Is there a complete gap above band 1 of a face-centred cubic lattice with space group Fm3̄m?

An atom in the infinite continuum has H = −∇² + V with

V = 6 cos x cos y cos z.

Lengths are in units of a/2π and energies of (2πħ/a)²/2m, for a cube of side a. Reciprocal vectors G = (h, j, l) have integer entries that are all even or all odd, and |G|² = h² + j² + l². Bound Δ = min E₂(k) − max E₁(k), over the whole Brillouin zone of the primitive cell.

Bounds are rounded outwards (lower ones down, upper ones up), and squared distances are rounded up. Percentages and bounds on Δ come from the printed numbers, unless marked “before rounding” or “by slope”.

Term by term, V ≥ v = −(6×1) = −6. Treated as separate oscillators (uncertified), the wells give Δ ≈ 3.5.

well at (in units of π) | per primitive cell | V | curvatures κ | quanta √(2κ) | lowest level
(0, 0, 1) | 1 | −6.00 | 6.00, 6.00, 6.00 | 3.46, 3.46, 3.46 | −0.81

Symmetry and time reversal leave 1/48 of the zone, a polyhedron with corners Γ = (0, 0, 0), L = (1/2, 1/2, 1/2), X = (1, 0, 0), U = (1, 1/4, 1/4), K = (3/4, 3/4, 0) and W = (1, 1/2, 0), where |k|² ≤ 5/4. Plane waves up to a cutoff give upper bounds. On the rest H(k) ≥ d(G) = (|G| − |k|max)² − 6. If every d exceeds 1.6, subtracting Σ V|G⟩⟨G|V/(d − 1.6) over them (Schur) gives a lower matrix, whose levels below 1.6 are lower bounds at every k. Where a coarse search puts the edges, the two matrices give:

G² up to | waves | least d | E₁ at W | E₂ at X
8 | 27 | (√11 − 1.12)² − 6 ≈ −1.2 | ≤ −1.18, no lower bound | ≤ 0.77, no lower bound
16 | 65 | (√19 − 1.12)² − 6 ≈ 4.5 | [−1.460, −1.390] | [0.460, 0.504]
27 | 169 | (√32 − 1.12)² − 6 ≈ 14.6 | [−1.40665, −1.40646] | [0.49081, 0.49097]

With 169 waves, the symmetry points and corners show that Δ ≤ 0.5 + 1.41 = 1.91:

k | levels for V = 0 | E₁ | E₂
Γ | 0, 3 (×8) | [−1.58, −1.57] | [1.47, 1.48]
L | 3/4 (×2) | [−1.46, −1.45] | [0.50, 0.51]
X | 1 (×2) | [−1.41, −1.40] | [0.49, 0.50]
W | 5/4 (×4) | [−1.41, −1.40] | [0.70, 0.71]
U | 9/8 (×3) | [−1.42, −1.41] | [0.59, 0.60]

In between, use that H(k) − |k|² is affine in k. Cut the domain into eight cells and freeze the lowest state of each centre. Its energy is at least E₁ and convex in k, so the corners prove E₁ ≤ −1.17:

corners (worst 6 cells) | top Ritz value there
Γ, X, U, (1/2, 1/4, 0) | −1.21, −1.21, −1.17, −1.45
Γ, L, (1/2, 1/8, 1/8), (1/2, 1/4, 0) | −1.41, −1.21, −1.47, −1.45
Γ, L, (3/8, 3/8, 0), (1/2, 1/4, 0) | −1.41, −1.21, −1.47, −1.45
(1/2, 1/8, 1/8), L, U, (1/2, 1/4, 0) | −1.43, −1.31, −1.23, −1.41
(3/8, 3/8, 0), L, K, (1/2, 1/4, 0) | −1.43, −1.30, −1.24, −1.42
(1/2, 1/4, 0), L, K, W | −1.34, −1.28, −1.32, −1.27

For E₂, cut the domain afresh, and in each cell add to the lower matrix a large multiple of the projector on the centre's lowest state. That has rank one, so the least eigenvalue μ is still at most E₂. For any point c, μ − |k − c|² is concave in k, so its least value at the corners bounds the whole cell. With rounded entries this gives E₂ ≥ 0.33, as the worst cell keeps the better bound that the same test gave on a larger cell, from which it was cut:

corners (worst 6 cells) | μ there | c | squared distance to c | least difference | bound kept from a larger cell
Γ, L, (3/8, 3/8, 0), (1/2, 1/4, 0) | 1.32, 0.30, 0.77, 0.73 | L | 0.75, 0, 0.29, 0.32 | 0.30 | 0.33 on Γ, L, K, (1/2, 1/4, 0)
(1/2, 1/8, 1/8), L, U, (1/2, 1/4, 0) | 0.72, 0.44, 0.44, 0.72 | (0.75, 0.38, 0.38) | 0.20, 0.10, 0.10, 0.23 | 0.34 | –
Γ, X, U, W | 0.95, 0.40, 0.50, 0.58 | (0.77, 0.07, 0) | 0.60, 0.06, 0.15, 0.24 | 0.34 | –
(1/4, 1/4, 1/4), L, (1/2, 1/8, 1/8), (1/2, 1/4, 0) | 0.80, 0.37, 0.76, 0.74 | L | 0.19, 0, 0.29, 0.32 | 0.37 | –
(3/8, 3/8, 0), L, K, (1/2, 1/4, 0) | 0.73, 0.43, 0.56, 0.72 | (0.58, 0.58, 0.34) | 0.20, 0.04, 0.18, 0.24 | 0.38 | –
(1/2, 1/4, 0), L, U, W | 0.64, 0.48, 0.52, 0.59 | (0.72, 0.44, 0.33) | 0.20, 0.09, 0.13, 0.20 | 0.39 | –

Conversely, E₁ ≥ −1.40665 at W and E₂ ≤ 0.49097 at X, so Δ ≤ 1.89762. The slack is the distance to that, as a share of its size. Now bisect the worst cell repeatedly, each half keeping its parent's bound if that is better. Here the corner values and distances aren't rounded. For comparison, the last column uses only that √(E + 6) has slope at most 1 in k, with at least as many cells.

cells | max E₁ ≤ | min E₂ ≥ | Δ ≥ | slack | time | Δ ≥, by slope
3 + 3 | −0.98 | 0.33 | 1.31 | 31% | 57 ms | −5.28
8 + 8 | −1.17 | 0.33 | 1.50 | 21% | 0.2 s | −3.38
40 + 40 | −1.32 | 0.46 | 1.78 | 6.2% | 1.1 s | −0.87
200 + 200 | −1.394 | 0.490 | 1.884 | 0.72% | 7.8 s | 0.49
800 + 200 | −1.4046 | 0.4908 | 1.8954 | 0.12% | 13 s | 1.09

So 1.8954 ≤ Δ ≤ 1.89762, and the gap is complete. Before rounding, the cutoff's uncertainty in the two levels behind the upper bound makes up 15% of this interval. Discarding the cells whose bounds rule them out puts the minimum within 0.032 of X, up to symmetry. The oscillator estimate is about 1.8 times the gap.

The same proof at other depths gives:

V scaled by | max E₁ | min E₂ | Δ
0.25 | [0.78, 0.79] | [0.85, 0.87] | [0.06, 0.09]
0.5 | [0.15, 0.17] | [0.84, 0.85] | [0.67, 0.70]
0.75 | [−0.58, −0.56] | [0.71, 0.73] | [1.27, 1.31]
1 | [−1.40665, −1.4046] | [0.4908, 0.49097] | [1.8954, 1.89762]